Weighted cluster bounds for the Hubbard model on the square lattice at n = 1

Spin-½ electrons move on an infinite two-dimensional lattice. The bond vectors, in the lattice basis, are (1,0), (0,1). Each site has four bonds.

  H = −Σ_bonds t T_ij + Σ_sites (U/2) q_i²,

with T_ij = Σ_σ (c†_iσ c_jσ + h.c.) and q_i = n_i − 1. Here t = 1 and U = 6. There is n = 1 electron per site, and e is the ground-state energy per site. How well do clusters of 2 to 8 sites, and stars, bound e from below?

Bounds are rounded outwards (lower ones down, upper ones up), and levels are rounded down unless marked “about”; a tiny safety margin can shift even round values. Unless stated otherwise, gaps and percentages come from the printed numbers.

Single bonds. Sharing each site's terms equally among its bonds writes H as a sum of two-site operators h.
  2 per cell: h = −T_12 + 0.75(q_1² + q_2²). Its covalent and even ionic singlets form [[0, −2], [−2, 1.5]]. With N = 0 to 4 electrons the lowest levels are 1.5, −0.25, 0.75 − 0.25√73 ≥ −1.3861, −0.25 and 1.5.
The minima add, so e ≥ 2 × (−1.3861) = −2.7722.

Stars. Give each site its own terms and half of each of its bonds. Its neighbours then enter through a single orbital 2, with hopping ½√(Σt²).
  Σt² = 4 × 1², so h = −T_12 + 3 q_1², with lowest levels 3, 1.5 − 0.5√13 ≥ −0.3028, −1, 1.5 − 0.5√13 ≥ −0.3028 and 3 for N = 0 to 4.
So e ≥ −1.0000.

Upper bounds come from trial states. Uncorrelated sites, filled at random so as to minimize just the on-site terms, have energy 0. A Hartree–Fock state in a doubled cell (local spins up to 0.41, hardly any net spin) gives e ≤ −0.5926. Separate strips holding 7/8 of the bonds, in matrix-product states of bond dimension 120, give e ≤ −0.5829. A gap is the distance from a lower bound to −0.5926, relative to the energy 0.5926 gained over the uncorrelated sites.

Anderson's clusters. Averaging a ground state over the lattice's symmetries keeps its energy and gives equivalent terms equal means. So if a cluster operator h has the same total coefficient, for each type of term, as one cell of H, then e = ⟨h⟩, which is at least the lowest level λ of h over all sectors of particle number and Sᶻ. Particle–hole symmetry makes a chemical potential unnecessary. A cluster's means refer to the lowest state of h, or to a mixture if there are several. The table gives the lower bound on e when each total is shared equally, and when the shares are optimized. Sites are named by position, so 10 is the site at (1,0).
row | sites | shape | bonds | largest sector | equal weights | optimized | gap | seconds
(a) | 00 01 10 | path | 2 | 9 | −1.8201 | −1.6943 | 186% | <0.1
(b) | 00 01 10 11 | 4-ring | 4 | 36 | −1.2123 | −1.2123 | 105% | <0.1
(c) | 00 01 02 11 | star | 3 | 36 | −1.4868 | −1.2527 | 111% | <0.1
(d) | 00 01 02 10 11 | 4-ring, one dangling site | 5 | 100 | −1.2435 | −1.0964 | 85% | 0.1
(e) | 01 10 11 12 21 | star | 4 | 100 | −1.3086 | −1.0001 | 69% | 0.1
(f) | 00 01 02 10 11 12 | two 4-rings | 7 | 400 | −1.1222 | −1.0349 | 75% | 0.2
(g) | 01 02 10 11 12 21 | 4-ring, two dangling sites | 6 | 400 | −1.1897 | −0.9799 | 65% | 0.2
(h) | 00 01 02 10 11 12 21 | two 4-rings, one dangling site | 8 | 1225 | −1.1182 | −0.9432 | 59% | 0.8
(i) | 00 01 02 10 11 12 20 21 | three 4-rings | 10 | 4900 | −1.0370 | −0.8957 | 51% | 8
(j) | 01 02 10 11 12 13 21 22 | two 4-rings, two dangling sites | 9 | 4900 | −1.1558 | −0.9036 | 52% | 4
With equal weights (d), (e) and (j) each lose to some smaller cluster. Optimized, (e) with 5 sites beats every equal-weight row. At equal size, optimized (e) beats (d) and (g) beats (f) despite having fewer bonds.

Number the sites as listed, from 1. Row (a) has bonds 12 13. Its optimized weights round to
  h = −2(T_12 + T_13)/2 + 2.69 q_1² + 0.31(q_2² + q_3²)/2.
With 0, 1, 2, … electrons the lowest levels are about 3.00, −0.32, −1.61, −1.694, −1.61, −0.32, 3.00. The proved minimum gives e ≥ −1.6943.

Row (e) has bonds 13 23 34 35. Its optimized weights round to
  h = −2(T_13 + T_23 + T_34 + T_35)/4 + 3 q_3².
The levels are about 3.00, −0.30, −1.000, −1.000, −1.000, −1.000, −1.000, −1.000, −1.000, −0.30, 3.00. The proved minimum gives e ≥ −1.0001.

Row (g) has bonds 12 14 25 34 45 46. Its optimized weights round to
  h = −0.25(T_12 + T_25)/2 − 1.01(T_14 + T_45)/2 − 0.74(T_34 + T_46)/2 + 0.44(q_1² + q_5²)/2 + 0.21 q_2² + 0.08(q_3² + q_6²)/2 + 2.27 q_4².
The levels are about 3.00, 0.41, −0.43, −0.68, −0.84, −0.954, −0.980, −0.954, −0.84, −0.68, −0.43, 0.41, 3.00. The proved minimum gives e ≥ −0.9799.

Row (j) has bonds 12 14 25 34 45 47 56 58 78. In its certificate, h is the sum over rows of the coefficient times the average of the operators.
operators | equal share | mean at equal shares (uncertified) | optimized coefficient, rounded
T_ij, total −2:
  T_12, T_78 | 2/9 | 1.28 | −0.18
  T_14, T_25, T_47, T_58 | 4/9 | 0.68 | −0.99
  T_34, T_56 | 2/9 | 1.28 | −0.32
  T_45 | 1/9 | 0.43 | −0.51
q_i², total 3:
  q_1², q_2², q_7², q_8² | 1/2 | 0.23 | 0.69
  q_3², q_6² | 1/4 | 0.17 | 0.01
  q_4², q_5² | 1/4 | 0.28 | 2.3
The levels are about 3.00, 1.24, 0.03, −0.25, −0.50, −0.71, −0.862, −0.884, −0.904, −0.884, −0.862, −0.71, −0.50, −0.25, 0.03, 1.24, 3.00. The proved minimum gives e ≥ −0.9037. A separate certificate, not shown, has less rounded coefficients, and its own minimum over all particle numbers gives −0.9036. Equal weights let ⟨T_34⟩ exceed ⟨T_45⟩ by 0.85, and the optimum brings both to about 0.80.

Reweighting (j) gains 0.2522, or 45% of its gap at equal weights. By the unrounded bounds of separate runs, reweighting only T_ij gives 32% of that gain and only q_i² gives 16%.

The gap 0.3110 of (j) splits among the terms of H by the difference of their uncertified means:
term | coefficient per site | mean in the bound | in the best trial state | part of the gap
T_ij | −2 | 0.7987 | 0.5326 | 0.532
q_i² | 3 | 0.2313 | 0.1576 | −0.221

Result: −0.8957 ≤ e ≤ −0.5926, a gap of 51%. The lower bound comes from row (i), by a separate certificate that is not shown.